Zero-point energy of Cl₃⁻ with the exact kinetic energy

In Cl₃⁻, let ρ₁ and ρ₂ be the vectors from the central Cl to the two outer Cl atoms, in units of 2.343 Å, and θ the angle between them. Put uᵢ = 1/|ρᵢ|, zᵢ = 1 − uᵢ and d = cos θ + 1. With the commonest isotopes and the centre of mass removed, in cm⁻¹,

H = −0.08782(∇₁² + ∇₂²) − (0.2963∇₁ + 0.2963∇₂)² + V₁ + V₂ + 0.08782(u₁² + u₂²)(128000d − 3000d²) + W,
Vᵢ = 117000zᵢ² − 123000zᵢ³ + 3000000zᵢ⁶,
W = 120000z₁z₂.

The potential was fitted to B3LYP/def2-TZVPPD gradients near equilibrium, except for the sixth powers, which were added to keep each Vᵢ above most of its quadratic term. The rounded numbers define H. Bound the lowest of its levels E₀ ≤ E₁ ≤ … with zero angular momentum and no exchange symmetry imposed. All claims are about this model, not about experiment.

Bounds, including any figure marked "at least", are rounded outwards (lower ones down, upper ones up), and the coefficients of inequalities in the safe direction. Gaps and percentages come from the printed bounds.

Three steps lead to a solvable operator below H. The term with the sum of gradients is the central Cl atom's kinetic energy, which is nonnegative and is dropped. By Sturm's theorem Vᵢ ≥ 96000zᵢ². And completing squares, 120000z₁z₂ ≥ −60000(z₁² + z₂²).

At zero angular momentum ψ depends only on the lengths ρᵢ and on c = cos θ, and on ρ₁ρ₂ψ each −∇ᵢ² acts as −∂²/∂ρᵢ² + uᵢ²L², with L² = −∂_c(1 − c²)∂_c. What is left therefore separates, since both bonds see the same angular operator L² + 128000d − 3000d². Its lowest levels λ are at least 505.44 and 1516.22, as found in Legendre polynomials with the potential among high degrees replaced by its minimum.

Each bond is then a Kratzer problem k(−∂²/∂ρ² + λu²) + Dz², with levels D(1 − g/n²) for g = D/k and n = v + ½ + √(g + λ + ¼), v = 0, 1, …. For Cl–Cl, k = 0.08782 and D = 96000 − 60000 = 36000, so g ≈ 409929 and the lowest has n − √g ≈ 0.894790 and an energy of at least 100.41. Adding the two bonds' energies at the same λ, for quanta (v₁, v₂, angular), gives E₀ ≥ 200.82 from (0, 0, 0), E₁ ≥ 312.54 from (0, 1, 0), E₂ ≥ 312.54 from (1, 0, 0) and E₃ ≥ 377.06 from (0, 0, 1) (300 ms).

That bound on E₀ is 200 under the best upper bound below, or 50% of E₀. In the best trial state below (uncertified), the central atom's kinetic energy accounts for 92 of it, the lowered stretching curves for 29 and the cross terms for 43; the other 36 is gained by relaxing the state.

Temple's inequality needs a bound on E₁ above E₀ ≈ 400.4, and 312.54 is below it. Call the separable operator H₀. The levels of H₀ + t(H − H₀) rise with t, so a lower bound at one t holds at all larger t, and for H. If at some t a level's Ritz value is under the known bound on the next, Lehmann's method bounds that level and all lower ones from below. Starting from the separable state (0, 2, 1), with 520 functions (22 s):

t | known | Ritz value of the level beneath, at this t | new bounds
0.06 | E₁₄ ≥ 599.17 | 588.7 | E₁₃ ≥ 588.7, E₉ ≥ 576.4
0.12 | E₉ ≥ 576.4 | 562.7 | E₈ ≥ 562.6, E₇ ≥ 555.8
0.2 | E₇ ≥ 555.8 | 547.7 | E₆ ≥ 547.6, E₄ ≥ 528.8
0.36 | E₄ ≥ 528.8 | 515.8 | E₃ ≥ 515.8
0.5 | E₃ ≥ 515.8 | 503.7 | E₂ ≥ 503.7, E₁ ≥ 491.2

Now take ρ₁^817.3 exp(−816ρ₁) ρ₂^817.3 exp(−816ρ₂) (1 − cos θ)^292 times a polynomial in ρ₁, ρ₂ and cos θ. All integrals are rational multiples of its norm (2.6 s). The Ritz energy ε is an upper bound, and with E₁ ≥ 491.2 and the variance σ², Temple's lower bound is ε − σ²/(491.2 − ε), provided that the denominator is positive.

degree | functions | ε | σ² | Temple's bound | gap/E₀
0 | 1 | 440.1 | 21000 | 29.1 | 103%
2 | 10 | 405.4 | 4571 | 352.0 | 13%
4 | 35 | 401.0 | 782.5 | 392.3 | 2.2%
6 | 84 | 400.5 | 110.4 | 399.2 | 0.32%
8 | 165 | 400.44 | 13.95 | 400.28 | 0.040%
10 | 286 | 400.435 | 1.653 | 400.416 | 0.0047%

So 400.416 ≤ E₀ ≤ 400.435 for Cl₃⁻. The harmonic frequencies of this H are 249.352, 245.065, 153.908 and 153.908, and half their sum, 401.1165, is too high by at least 0.68. The best state has ⟨zᵢ⟩ = 0.00187 and ⟨d⟩ = 0.0034, uncertified.

Gaps and ratios use the printed bounds unless stated. Intermediate decimals and uncertified values are each rounded from full precision, but the half sum and the gain from relaxing use the printed ones. The final lower bound is the row of degree 10.